Bounds on ground-state correlations in the t–J model on the comb at n = 7/8

Spin-½ electrons move on an infinite one-dimensional lattice with sites A and B in each cell, and the operators c are projected so that no site is doubly occupied. Each cell's bonds, with the far end's cell offset in brackets, are of two types:
  α (backbone): A–A(1)
  β (teeth): A–B
Coordination numbers are 3 for A, and 1 for B.

  H = Σ_bonds [−t T_ij + J(S_i·S_j − (1/4) n_i n_j)],

with T_ij = Σ_σ (c†_iσ c_jσ + h.c.), n_i = n_i↑ + n_i↓ and S_i the spin at i. Here t = 1 and J = 0.2. There are n = 7/8 electrons per site, or 7/4 per cell, and e is the ground-state energy per site. What can be proved about ⟨S(A0)·S(B0)⟩ and ⟨T(A0,A1)⟩ and about other local means, in any ground state averaged over the translations and point symmetries of H? Sites are named by position, so B1 is site B of cell 1.

Bounds and proved ranges are rounded outwards (lower ends down, upper ends up), and a tiny safety margin can shift even round values. Percentages and ratios come from the printed numbers.

Averaging also over spin rotations changes none of the means bounded here. The state's expectation values (moments) have the given density, and obey four more kinds of constraint. Minimizing and maximizing a mean over all symmetric moments that do so is a semidefinite program, whose dual certifies the range.

Positivity: ⟨O†O⟩ ≥ 0 for every O on one bond, and for all linear combinations of the following. Operators are taken from windows: those of radius 0 to 3, counted in bonds, around the sites A0 A1 hold 2, 6, 10 and 14 sites. The largest supplies c_i. That of radius 2 supplies S_i; n_i; c†_i c_j; c_i c_j; ñ_i c_j; S_i c_j; S_i S_j; S_i c_l. Here a pair i, j is a bond; l is two bonds from i; ñ_i = n_i − 2/3. Adjoints and all spin components are included. Positivity is also imposed for all O on the sites A0 B0 A1 B1. These involve 740 moments and give e ≥ −0.3797.

Energy: a ground state lies below every trial state. Uncorrelated sites, filled at random, have energy −49/1280. A Fermi sea with one fixed spin direction on each site in a quadrupled cell (a net spin of 0.19 per site, densities that differ by up to 0.18 on equivalent sites) gives e ≤ −0.2834. Matrix-product states of bond dimension 16, 40 and 100 give e ≤ −0.3619, −0.3624 and −0.3625. So the moments' energy is held below −0.3625.

Stationarity: ⟨[H, O]⟩ = 0 for every number-conserving O. A search among O of low degree gave eight independent equations with no new moments, raising the bound to −0.3796. An example follows. We write S_ij = ½ c†_i σ c_j + h.c. (σ being the Pauli matrices).
O = Σ_σ c†_iσ c_jσ − h.c., with i = B0, j = A0, gives after merging equivalent terms
  −2⟨n(A0)⟩ + 2⟨n(B0)⟩ + 2⟨T(B0,A1)⟩ − ⟨n(A0) T(B0,A1)⟩ + 0.1⟨n(A1) T(A0,B0)⟩ + 4⟨S(A0)·S(B0,A1)⟩ − 0.4⟨S(A1)·S(A0,B0)⟩ = 0.
From the best trial state's unrounded means these terms are about −1.60, 1.90, 0.11, −0.05, 0.02, −0.40 and 0.02, which cancel to two decimals. Without stationarity, the moments found at the lowest and highest ⟨S(A0)·S(B0)⟩ make it −0.03 and −0.03.

Stability: the state is a ground state of H − μN for some chemical potential μ, so ⟨O†[H − μN, O]⟩ ≥ 0. This is imposed for linear combinations of one-site operators from the window of radius 2. Since μ is unknown, they have to conserve N. For Hermitian O it is the sum rule ⟨[O, [H, O]]⟩ ≥ 0:
  O = n(A0) gives ⟨T(A0,B0)⟩ + 2⟨T(A0,A1)⟩ ≥ 0;
  O = Sᶻ(A0) gives 0.25⟨T(A0,B0)⟩ − (2/15)⟨S(A0)·S(B0)⟩ + 0.5⟨T(A0,A1)⟩ − (4/15)⟨S(A0)·S(A1)⟩ ≥ 0.

The table has the proved ranges as constraints are added, and then as some are weakened again.
constraints | ⟨S(A0)·S(B0)⟩ | ⟨T(A0,A1)⟩ | seconds
single bonds and energy | −0.609 to 0.164 | 0.165 to 0.501 | <0.1
positivity and energy | −0.529 to −0.085 | 0.286 to 0.454 | 3
+ stationarity | −0.525 to −0.087 | 0.327 to 0.406 | 3
+ stability | −0.525 to −0.087 | 0.327 to 0.406 | 3
all four, with the mean-field ceiling −0.2834 | −0.586 to 0.193 | 0.111 to 0.410 | 3
no energy ceiling | −0.657 to 0.206 | −0.001 to 0.410 | 3
no energy ceiling and no stability | −0.657 to 0.219 | −0.420 to 0.410 | 3
For ⟨S(A0)·S(B0)⟩, stationarity narrows the range by 1.4%. With no ceiling it is 2.0 times as wide. For ⟨T(A0,A1)⟩, stationarity narrows the range by 53%. With no ceiling it is 5.2 times as wide, and there stability cuts 50% of the range.

With all constraints, the proved ranges are these, beside uncertified values.
mean | bonds apart | proved range | best trial state | mean field
⟨n(A0)⟩ | 0 | 0.789 to 0.813 | 0.799 | 0.786
⟨n(B0)⟩ | 0 | 0.937 to 0.961 | 0.951 | 0.964
⟨T(A0,A1)⟩ | 1 | 0.327 to 0.406 | 0.357 | 0.375
⟨T(A0,B0)⟩ | 1 | 0.159 to 0.207 | 0.197 | 0.148
⟨T(A0,B1)⟩ | 2 | −0.099 to 0.121 | 0.053 | −0.115
⟨T(A0,A2)⟩ | 2 | −0.285 to 0.226 | −0.044 | −0.253
⟨T(A0,B2)⟩ | 3 | −0.205 to 0.128 | −0.050 | 0.059
⟨S(A0)·S(B0)⟩ | 1 | −0.525 to −0.087 | −0.406 | −0.031
⟨S(A0)·S(A1)⟩ | 1 | −0.286 to 0.063 | −0.108 | 0.144
⟨S(A0)·S(A2)⟩ | 2 | −0.242 to 0.150 | −0.008 | 0.148
⟨S(A0)·S(B1)⟩ | 2 | −0.234 to 0.146 | −0.016 | −0.009
⟨S(A0)·S(A3)⟩ | 3 | −0.381 to 0.250 | 0.005 | 0.154
⟨n(A0) n(B0)⟩ | 1 | 0.749 to 0.763 | 0.750 | 0.750
⟨n(A0) n(A1)⟩ | 1 | 0.580 to 0.640 | 0.605 | 0.578
⟨n(A0) n(A2)⟩ | 2 | 0.573 to 0.680 | 0.620 | 0.593
⟨n(A0) n(B1)⟩ | 2 | 0.749 to 0.769 | 0.752 | 0.751

The sign of the spin correlation is antiferromagnetic for ⟨S(A0)·S(B0)⟩, and left open for ⟨S(A0)·S(A1)⟩, ⟨S(A0)·S(A2)⟩, ⟨S(A0)·S(B1)⟩ and ⟨S(A0)·S(A3)⟩. The ranges prove, for instance, ⟨n(B0)⟩ > ⟨n(A0)⟩, ⟨T(A0,A1)⟩ > ⟨T(A0,B0)⟩, ⟨n(A0) n(B0)⟩ > ⟨n(A0) n(A1)⟩ and ⟨n(A0) n(B1)⟩ > ⟨n(A0) n(A2)⟩. They exclude the mean-field value of 7 of these means. The energy itself is known to 5.3% of the 0.3242 gained over the uncorrelated sites: −0.3796 ≤ e ≤ −0.3625.